TM gap above band 4 of a hexagonal photonic crystal of round rods, with plane group p31m

Light in the plane of an infinite crystal obeys −∇²E = (2πν)² εE, for the field perpendicular to the plane, where ν is 1 over the vacuum wavelength. The cell is spanned by two unit vectors 120° apart. With centres in fractional coordinates, ε = 12 in discs of radius 0.1 centred at (0, 1/2), (1/2, 0) and (1/2, 1/2); ε = 12 in discs of radius 0.08 centred at (0, 0.2), (0.2, 0) and (0.8, 0.8); and ε = 2 elsewhere. Bound max ν₄(k) and min ν₅(k) over the Brillouin zone.

Bounds, including that on |k|, are rounded outwards (lower ones down, upper ones up). So are the percentages that bound gap/midgap, which come from the printed bounds on ν.

Wave vectors are listed in the reciprocal basis, so exp(2πi G·r) is periodic for integers G = (h, j), and |G|² = (4/3)[h² + hj + j²]. The discs fill f = 3×π×0.1²/(√3/2) ≈ 0.1088 and 3×π×0.08²/(√3/2) ≈ 0.06965 of the cell. So ε has mean 3.785 and Fourier coefficients 10 × Σ f F S, where F = 2J₁(x)/x at x = 2π|G| × radius, and S is the mean of exp(−2πi G·r) over the centres. These are the first few, with each entry calculated from unrounded values:

G | G² | x | F | S | coefficient
(1, 0) | 4/3 | 0.73, 0.58 | 0.936, 0.958 | −0.333, 0.539 | 0.021
(1, 1) | 4 | 1.26, 1.01 | 0.815, 0.879 | −0.333, −0.064 − 0.438i | −0.335 − 0.268i
(2, 0) | 16/3 | 1.45, 1.16 | 0.759, 0.841 | 1, −0.206 | 0.705
(2, 1) | 28/3 | 1.92, 1.54 | 0.605, 0.733 | −0.333, −0.436 − 0.709i | −0.442 − 0.362i
(3, 0) | 12 | 2.18, 1.74 | 0.514, 0.666 | −0.333, −0.206 | −0.282
(2, 2) | 16 | 2.51, 2.01 | 0.393, 0.573 | 1, −0.436 − 0.709i | 0.253 − 0.283i
(3, 1) | 52/3 | 2.62, 2.09 | 0.357, 0.544 | −0.333, −0.064 − 0.438i | −0.153 − 0.166i

Write [g] for a function's matrix in the kept plane waves. Ritz's method, with [ε], gives upper bounds. By Cauchy–Schwarz, multiplication by a positive g is at least the operator that is [1/g]⁻¹ on those waves and 0 on the rest. Apply that to g = c − ε, with a constant c > 12. The omitted waves then decouple and see ε = c. So replacing [ε] by c − [1/g]⁻¹ gives lower bounds, so long as each omitted wave has |k + G|² ≥ cν².

Symmetry and time reversal leave 1/12 of the zone, a triangle with corners Γ = (0, 0), M = (1/2, 0) and K = (1/3, 1/3). There |k| ≤ 0.667, so c = (least omitted |G| − 0.667)²/0.69², rounded down, serves up to ν = 0.69. Where a coarse search puts the edges:

waves | next G² | c | ν₄ at K | ν₅ at Γ | time
13 | 16/3 | 5.66 | ≤ 0.577, no lower bound | ≤ 0.613, no lower bound | 3 ms
43 | 52/3 | 25.6 | [0.528, 0.553] | [0.556, 0.590] | 8 ms
121 | 48 | 82.3 | [0.5448, 0.5477] | [0.5792, 0.5823] | 46 ms
349 | 388/3 | 240 | [0.54678, 0.54732] | [0.58126, 0.58188] | 0.7 s

With 349 waves, the symmetry points and corners have:

k | vacuum ν² | ν₄ | ν₅
Γ | 0, 4/3 (×6) | [0.543, 0.544] | [0.581, 0.582]
M | 1/3 (×2), 1 (×2), 7/3 (×4) | [0.499, 0.500] | [0.632, 0.634]
K | 4/9 (×3), 16/9 (×3) | [0.546, 0.548] | [0.645, 0.647]

The quadratic form is convex in k. So on a triangle, the top Ritz value in the centre's four lowest states is greatest at a corner, and bounds ν₄ from above. Five triangles give ν₄ ≤ 0.5619:

corners | its ν there
Γ, (1/4, 0), (1/6, 1/6) | 0.5601, 0.5183, 0.5327
(1/6, 1/6), (1/3, 1/12), K | 0.5319, 0.5253, 0.5613
(1/4, 0), M, (1/6, 1/6) | 0.5141, 0.5049, 0.5448
(1/3, 1/12), (5/12, 1/6), K | 0.5233, 0.5332, 0.5619
(1/3, 1/12), M, (5/12, 1/6) | 0.5163, 0.5030, 0.5361

For ν₅, take the lower-bound form, replace it by its tangent in k at the centre, and add a large penalty, of rank four, on its own four lowest states there. The least eigenvalue is then at most ν₅², and concave in k, so it's least at a corner. Five triangles give ν₅ ≥ 0.5705:

corners | its ν there
Γ, (1/8, 0), (1/12, 1/12) | 0.5705, 0.5867, 0.5878
(1/12, 1/12), (1/4, 0), (1/6, 1/6) | 0.5867, 0.6005, 0.6045
(1/8, 0), (1/4, 0), (1/12, 1/12) | 0.5877, 0.6036, 0.5850
(1/6, 1/6), M, K | 0.5981, 0.6194, 0.6323
(1/4, 0), M, (1/6, 1/6) | 0.6042, 0.6261, 0.5946

Now bisect the worst cell repeatedly, each half keeping its parent's bound if that is better.

triangles | max ν₄ ≤ | min ν₅ ≥ | gap/midgap ≥ | time
1 + 1 | 0.5771 | 0.5314 | not proved | 0.4 s
5 + 5 | 0.5619 | 0.5705 | 1.5% | 2.0 s
20 + 20 | 0.5478 | 0.5812 | 5.9% | 8.5 s
80 + 20 | 0.5474 | 0.5812 | 5.9% | 14 s

So 0.5474 < ν < 0.5812 has no TM mode. Conversely ν₄ ≥ 0.54678 at K and ν₅ ≤ 0.58188 at Γ, which encloses both edges and limits the ratio to 6.3%. Before rounding, the cutoff's uncertainty in those two levels makes up nearly all of the enclosures' combined width. Those two Ritz states hold 83% and 70% of their electric energy where ε = 12.

TE modes fill this gap: band 3 runs from below 0.417 at K to above 0.668 at Γ.

With 151 waves and other sizes:

radius | max ν₄ | min ν₅
0.085, 0.065 | [0.590, 0.595] | [0.631, 0.637]
0.095, 0.075 | [0.558, 0.562] | [0.595, 0.600]
0.105, 0.085 | [0.531, 0.535] | [0.562, 0.567]
0.115, 0.095 | [0.507, 0.511] | [0.533, 0.538]